A quantum dot of 15 unit cubes in three layers

Layer 1:
· · · · · · ·
· · · · · · ·
· · · · · · ·
· · A · · · ·
· · · · · · ·

Layer 2:
· · B · · · ·
· · C · · · ·
· · D E F G ·
· · H I · J ·
K L M · · · ·

Layer 3:
· · · · · · ·
· · · · · · ·
· · · · · N O
· · · · · · ·
· · · · · · ·

Layers are stacked along z, with x to the right and y up the page. Bound the lowest eigenvalue λ of the continuum −∇² in the union of A to O, with ψ = 0 on its surface. How is the kinetic energy shared between the directions?

Bounds, including the ranges in percent, are rounded outwards (lower ones down, upper ones up). Gaps and those ranges come from the printed bounds.

Enlarging the dot lowers λ, so the enclosing 7×5×3 box gives λ ≥ π²(1/49 + 1/25 + 1/9) ≥ 1.692. The ball of the same volume 15, with a radius just under 1.5300, lies lower too (Faber–Krahn), so λ ≥ π²/1.5300² ≥ 4.216. Along a wall-to-wall chord of length ℓ, the kinetic energy is at least π²/ℓ² per unit probability. Summed over the axis-parallel chords through a point, 1/ℓ² is 1/25 + 1/4 + 1/4 = 27/50 in H; 1/16 + 1/4 + 1/4 = 9/16 in G; 1/25 + 1/16 + 1 = 441/400 in D; 1/25 + 1/9 + 1 = 259/225 in M; 1/16 + 1/4 + 1 = 21/16 in E; 1/4 + 1/4 + 1 = 3/2 in I and N; and no less in A, B, C, F, J, K, L and O. So λ ≥ 27π²/50 ≥ 5.329.

A plane section, which costs at least its own lowest level (certified separately), can replace two of the chords. Each cube then pays for its section and for the chord normal to it.

normal | sections and their lower bounds | a cheapest cube | λ ≥
x | ABCDHM 8.03; GJN 9.58; EI 12.33; F, K, L, O 19.73 | D: 8.03 + π²/16 | 8.64
y | DEFGNO 8.50; AHI 9.58; KLM 10.96; B, C, J 19.73 | D: 8.50 + π²/25 | 8.89
z | BCDEFGHIJKLM 4.28; NO 12.33; A 19.73 | G: 4.28 + π²/4 | 6.74

The inscribed 2×2×1 box DEHI gives λ ≤ 3π²/2 ≤ 14.81. A better trial state mixes the normalized ground states of four boxes, each extended by zero: u₁ on DEHI (2×2×1, level 14.81), u₂ on BCDHM (1×5×1, level 20.14), u₃ on DEFG (4×1×1, level 20.36) and u₄ on AH (1×1×2, level 22.21). Where they overlap, (∫uᵢuⱼ, ∫∇uᵢ·∇uⱼ) is (0.442, 5.64) for u₁u₂; (0.360, 4.67) for u₁u₃; (0.216, 1.61) for u₁u₄; (0.135, 1.48) for u₂u₃; (0.273, 3.49) for u₂u₄. These are rounded to the safe side, and ψ = 10u₁ + u₂ + u₃ + 2u₄ has ∫ψ² ≥ 132.042 and ∫|∇ψ|² ≤ 1897.86, so λ ≤ 14.38.

Hersch's method gives each shared face its own number p, and adds p∫ψ² over that face to the energy on one side and −p∫ψ² on the other, which changes nothing in total. Each cube then separates into intervals with these Robin coefficients at their ends (∞ at walls), and λ is at least the lowest cube's level. The table gives each interval's two coefficients and its ground state, with rounded constants and coordinates measured within the cube, and adds up the exact levels, each rounded down.

cube | x ends: ground state | y | z | level ≥
A | (∞, ∞): sin(πx) | (∞, ∞): sin(πy) | (∞, −2.7): sinh(2.67z) | 9.86 + 9.86 − 7.16 = 12.56
B | (∞, ∞): sin(πx) | (−2.7, ∞): sinh(2.67(1−y)) | (∞, ∞): sin(πz) | 9.86 − 7.16 + 9.86 = 12.56
C | (∞, ∞): sin(πx) | (−2.7, 2.7): exp(−2.7y) | (∞, ∞): sin(πz) | 9.86 − 7.29 + 9.86 = 12.43
D | (∞, 0.3): sin(1.74x) | (−0.9, 2.7): sinh(0.631(1−y) + 0.24) | (∞, ∞): sin(πz) | 3.03 − 0.40 + 9.86 = 12.49
E | (−0.3, 2.7): sin(0.927(1−x) + 0.33) | (−0.4, ∞): sin(1.26(1−y)) | (∞, ∞): sin(πz) | 0.85 + 1.59 + 9.86 = 12.30
F | (−2.7, 0.4): cosh(2.72(1−x) + 0.15) | (∞, ∞): sin(πy) | (∞, ∞): sin(πz) | −7.39 + 9.86 + 9.86 = 12.33
G | (−0.4, ∞): sin(1.26(1−x)) | (2.7, ∞): sin(2.41(1−y)) | (∞, 1.9): sin(2.27z) | 1.59 + 5.81 + 5.14 = 12.54
H | (∞, 1.2): sin(2.09x) | (1.9, 0.9): cos(1.46y − 0.91) | (2.7, ∞): sin(2.41(1−z)) | 4.37 + 2.14 + 5.81 = 12.32
I | (−1.2, ∞): sinh(0.790(1−x)) | (∞, 0.4): sin(1.79y) | (∞, ∞): sin(πz) | −0.63 + 3.20 + 9.86 = 12.43
J | (∞, ∞): sin(πx) | (∞, −2.7): sinh(2.67y) | (∞, ∞): sin(πz) | 9.86 − 7.16 + 9.86 = 12.56
K | (∞, −2.7): sinh(2.67x) | (∞, ∞): sin(πy) | (∞, ∞): sin(πz) | −7.16 + 9.86 + 9.86 = 12.56
L | (2.7, −2.7): exp(2.7x) | (∞, ∞): sin(πy) | (∞, ∞): sin(πz) | −7.29 + 9.86 + 9.86 = 12.43
M | (2.7, ∞): sin(2.41(1−x)) | (∞, −1.9): sinh(1.80y) | (∞, ∞): sin(πz) | 5.81 − 3.24 + 9.86 = 12.43
N | (∞, 2.7): sin(2.41x) | (∞, ∞): sin(πy) | (−1.9, ∞): sinh(1.80(1−z)) | 5.81 + 9.86 − 3.24 = 12.43
O | (−2.7, ∞): sinh(2.67(1−x)) | (∞, ∞): sin(πy) | (∞, ∞): sin(πz) | −7.16 + 9.86 + 9.86 = 12.56

Hence λ ≥ 12.30, set by E, which beats the planes' 8.89. Subdividing tightens this. Each row below uses the optimal p on its grid for the lower bound, and Rayleigh–Ritz with piecewise triquadratic functions for the upper one. Graded parts grow as 1:3:5 from both ends.

parts per side | numbers p | functions | lower | upper | gap/upper | time
1 | 15 | 31 | 12.40 | 13.72 | 9.6% | 20 ms
2 equal | 240 | 543 | 12.72 | 13.51 | 5.8% | 60 ms
4 equal | 2400 | 5887 | 13.03 | 13.40 | 2.8% | 0.6 s
4 graded | 2400 | 5887 | 13.13 | 13.38 | 1.9% | 0.5 s
6 graded | 8640 | 21791 | 13.23 | 13.36 | 0.97% | 3.2 s

Let T be the ground state's kinetic energy along one axis. Multiplying that term by t is the same as dividing lengths along the axis by √t, and the new level is at most 13.36 + (t − 1)T.

axis | t | lower | upper | hence
x | 0.64 | 11.84 | 12.11 | T ≤ 4.23
x | 1.44 | 14.36 | 14.59 | T ≥ 2.27
y | 0.64 | 12.26 | 12.51 | T ≤ 3.06
y | 1.44 | 14.00 | 14.26 | T ≥ 1.45
z | 0.64 | 10.14 | 10.30 | T ≤ 8.95
z | 1.44 | 16.25 | 16.63 | T ≥ 6.56

With 13.23 ≤ λ ≤ 13.36, T is 16% to 32% of λ along x (the best trial state has 23.0%), 10% to 24% of λ along y (the best trial state has 16.3%) and 49% to 68% of λ along z (the best trial state has 60.7%).